Spin conditions in density-matrix bounds: CS₂⁻ with C–S1 at 2 Å, (7e, 6o)

The model geometry is C2v, with these bond lengths in Å: each C–S 1.64. Angle: S1–C–S2 143°. From there C–S1 is set to 2 Å, the pieces moving rigidly. H is the Coulomb Hamiltonian of 7 electrons in the 6 natural orbitals of a ²A′ CASSCF/cc-pVDZ solution, with 16 inner orbitals (13 a′, 3 a″) kept full. This finite model is defined by its integrals in double precision, and its lower bounds say nothing about the continuum.

Orbitals (Cs labels; main atomic weights):
1 (a′): in-plane π(C–S); S1 3p 67%, C 2p 17%
2 (a″): π(C–S1); S1 3p 67%, C 2p 26%
3 (a′): σ(C–S1); S1 3p 45%, C 2p 27%
4 (a′): in-plane π*(C–S); C 2p 55%, S1 3p 17%
5 (a″): π*(C–S); C 2p 66%, S2 3p 18%
6 (a′): σ*(C–S1); S1 3p 45%, C 2p 34%

The determinant Φ with occupations |222100⟩ and unpaired spins up lies at −832.8726 hartree. E is H's lowest doublet eigenvalue, in millihartree (mEh) from there, and −E will be called the correlation energy. How much does each way of imposing the spin tighten the lower bound, and can the bounds order the doublet and the quartet of this H?

Energy bounds are rounded outwards (lower ones down, upper ones up). The gaps and percentages that follow come from the printed numbers.

⟨H⟩ is linear in the one- and two-electron density matrices (the moments), so its minimum under conditions that every state obeys is a lower bound, here certified in interval arithmetic. The minimizing moments are called the optimum. With annihilators a, occupations n = a†a and their total N, ⟨B†B⟩ ≥ 0 for any linear combination B of monomials aa (D), a†a† (Q) or a†a (G). For aaa (T1) or a†aa (T2), the three-electron terms cancel in ⟨B†B + BB†⟩ ≥ 0. T2′ is ⟨B†B + CC†⟩ ≥ 0, where C is of type a†aa and B adds single annihilators to it.

Full CI (108 ²A′ functions) gives a state Ψ with the leading weights |222100⟩ 0.935, |211111⟩ 0.013, |220102⟩ 0.010, |202120⟩ 0.0082, |112210⟩ 0.0063, |212110⟩ 0.0036 and occupations 1.982, 1.950, 1.946, 1.010, 0.058, 0.054. Ψ proves E ≤ −62.398 and is numerically exact, so a lower bound's gap to that is its own slack. The lowest quartet (⁴A′, led by |212110⟩ 0.910, |211111⟩ 0.020) is at most 114.225 and the lowest sextet (⁶A′, led by |112111⟩ 0.768, |211111⟩ 0.100) is at most 414.8.

With only ⟨X(N − 7)⟩ = 0, for X = 1 or a†a, every spin is admitted. ⟨X(S_z − 1/2)⟩ = 0 admits every S ≥ 1/2. ⟨S²⟩ = 3/4 can also be put on spin-averaged moments. One can also fix ⟨S²⟩ together with any S_z of the doublet. In the top component, S_z = 1/2, which is Ψ's and has 4 ↑ and 3 ↓ electrons, ⟨S₋S₊⟩ = 3/4 − 1/2×3/2 = 0, so ⟨XS₊⟩ = 0 as well.

Lower bounds on E, with gaps over the correlation energy:
imposed | moments | DQG | DQG+T1 | DQG+T1+T2′ | seconds | ⟨S²⟩ at DQG
no spin | 204 | −71.23 (14%) | −66.67 (6.8%) | −63.394 (1.6%) | 0.1/0.2/0.7 | 0.73
S², averaged | 204 | −71.20 (14%) | −66.27 (6.2%) | −63.376 (1.6%) | 0.09/0.2/0.7 | 0.75
S_z = 1/2 alone | 500 | −67.45 (8.1%) | −64.371 (3.2%) | −62.930 (0.85%) | 0.3/0.5/3.2 | 0.77
S², S_z = 1/2, S₊ | 500 | −67.11 (7.6%) | −64.301 (3.0%) | −62.901 (0.81%) | 0.3/0.6/3.3 | 0.75

The top component closes 46% of the averaged DQG gap.

With S_z = 1/2 alone, the DQG optimum breaks ⟨XS₊⟩ = 0 for X = a†₄↓a₄↑.
term of XS₊ | Ψ | that optimum
a†₁↑a†₄↓a₄↑a₁↓ | −0.001 | −0.001
a†₂↑a†₄↓a₄↑a₂↓ | −0.002 | 0.001
a†₃↑a†₄↓a₄↑a₃↓ | 0.000 | −0.001
n₄↓ − n₄↑n₄↓ | 0.005 | 0.013
a†₄↓a†₅↑a₅↓a₄↑ | −0.001 | −0.001
a†₄↓a†₆↑a₆↓a₄↑ | −0.001 | −0.001
sum | 0.000 | 0.010

Even in the top component, the DQG optimum violates T1, for example on orbitals 2 [π(C–S1)], 3 [σ(C–S1)], 4 [in-plane π*(C–S)] and 5 [π*(C–S)]. Take B₁ = a₅↓a₄↑a₂↓ and B₂ = a₅↓a₃↑a₂↓ (braces are anticommutators).
rounded mean of | Ψ | DQG
{B₁†, B₁} = n₂↓n₄↑n₅↓ + (1−n₂↓)(1−n₄↑)(1−n₅↓) = 1 − n₂↓ − n₄↑ − n₅↓ + n₂↓n₄↑ + n₂↓n₅↓ + n₄↑n₅↓ | 0.0056 | 0.0038
{B₂†, B₂} = n₂↓n₃↑n₅↓ + (1−n₂↓)(1−n₃↑)(1−n₅↓) | 0.0035 | −0.0008
{B₁†, B₂} = [n₂↓n₅↓ − (1−n₂↓)(1−n₅↓)]a†₄↑a₃↑ = −(1 − n₂↓ − n₅↓)a†₄↑a₃↑ | 0.0011 | 0.0034
The last column's −0.0008 for B₂ is already impossible, and the cross term makes it worse. For B = B₁ − B₂, ⟨B†B + BB†⟩ = 0.0038 − 0.0008 − 2×0.0034 = −0.0038, against 0.0069 in Ψ. Alone, this 2×2 block gives E ≥ −67.08, closing 0.6% of the gap.

There too, the DQG optimum violates T2, for example on orbitals 2 [π(C–S1)], 4 [in-plane π*(C–S)] and 5 [π*(C–S)]. Take B₁ = a†₄↑a₅↓a₄↓ and B₂ = a†₅↑a₅↓a₂↓.
rounded mean of | Ψ | DQG
{B₁†, B₁} = (1−n₄↑)n₄↓n₅↓ + n₄↑(1−n₄↓)(1−n₅↓) = n₄↑ − n₄↑n₄↓ − n₄↑n₅↓ + n₄↓n₅↓ | 0.9560 | 0.9549
{B₂†, B₂} = n₂↓(1−n₅↑)n₅↓ + (1−n₂↓)n₅↑(1−n₅↓) | 0.0041 | 0.0012
{B₁†, B₂} = −[n₅↓ + (1−n₅↓)]a†₄↓a†₅↑a₄↑a₂↓ = −a†₄↓a†₅↑a₄↑a₂↓ | −0.0474 | −0.0560
In the last column the cross term's size exceeds the Cauchy–Schwarz limit √(0.9549×0.0012) = 0.0339. For B = B₁ + 12B₂, ⟨B†B + BB†⟩ = 0.9549 + 144×0.0012 − 24×0.0560 = −0.2163, against 0.4088 in Ψ. Alone, this 2×2 block gives E ≥ −67.09, closing 0.4% of the gap.

With averaged moments, the DQG optimum violates T1, for example on orbitals 4 [in-plane π*(C–S)] and 6 [σ*(C–S1)]. For B = a₆↑a₄↓a₄↑, {B†, B} = n₄↑n₄↓n₆↑ + (1−n₄↑)(1−n₄↓)(1−n₆↑) = 1 − n₄↑ − n₄↓ − n₆↑ + n₄↑n₄↓ + n₄↑n₆↑ + n₄↓n₆↑ has the mean 0.006 in the averaged Ψ, but −0.004 in that optimum.

The quartet is bounded with averaged moments and ⟨S²⟩ = 15/4. With the top component's bounds and the two trial energies, that encloses its height above the doublet.
conditions | quartet ≥ | at least | at most
DQG | 86.3 | 86.3 − (−62.398) = 148.698 | 114.225 − (−67.11) = 181.335
DQG+T1 | 102.13 | 102.13 − (−62.398) = 164.528 | 114.225 − (−64.301) = 178.526
DQG+T1+T2′ | 103.75 | 103.75 − (−62.398) = 166.148 | 114.225 − (−62.901) = 177.126
DQG proves that the doublet is the lower of the two in these orbitals, and the last rung pins the splitting to a width of 10.978, or 6.2% of the trial energies' difference.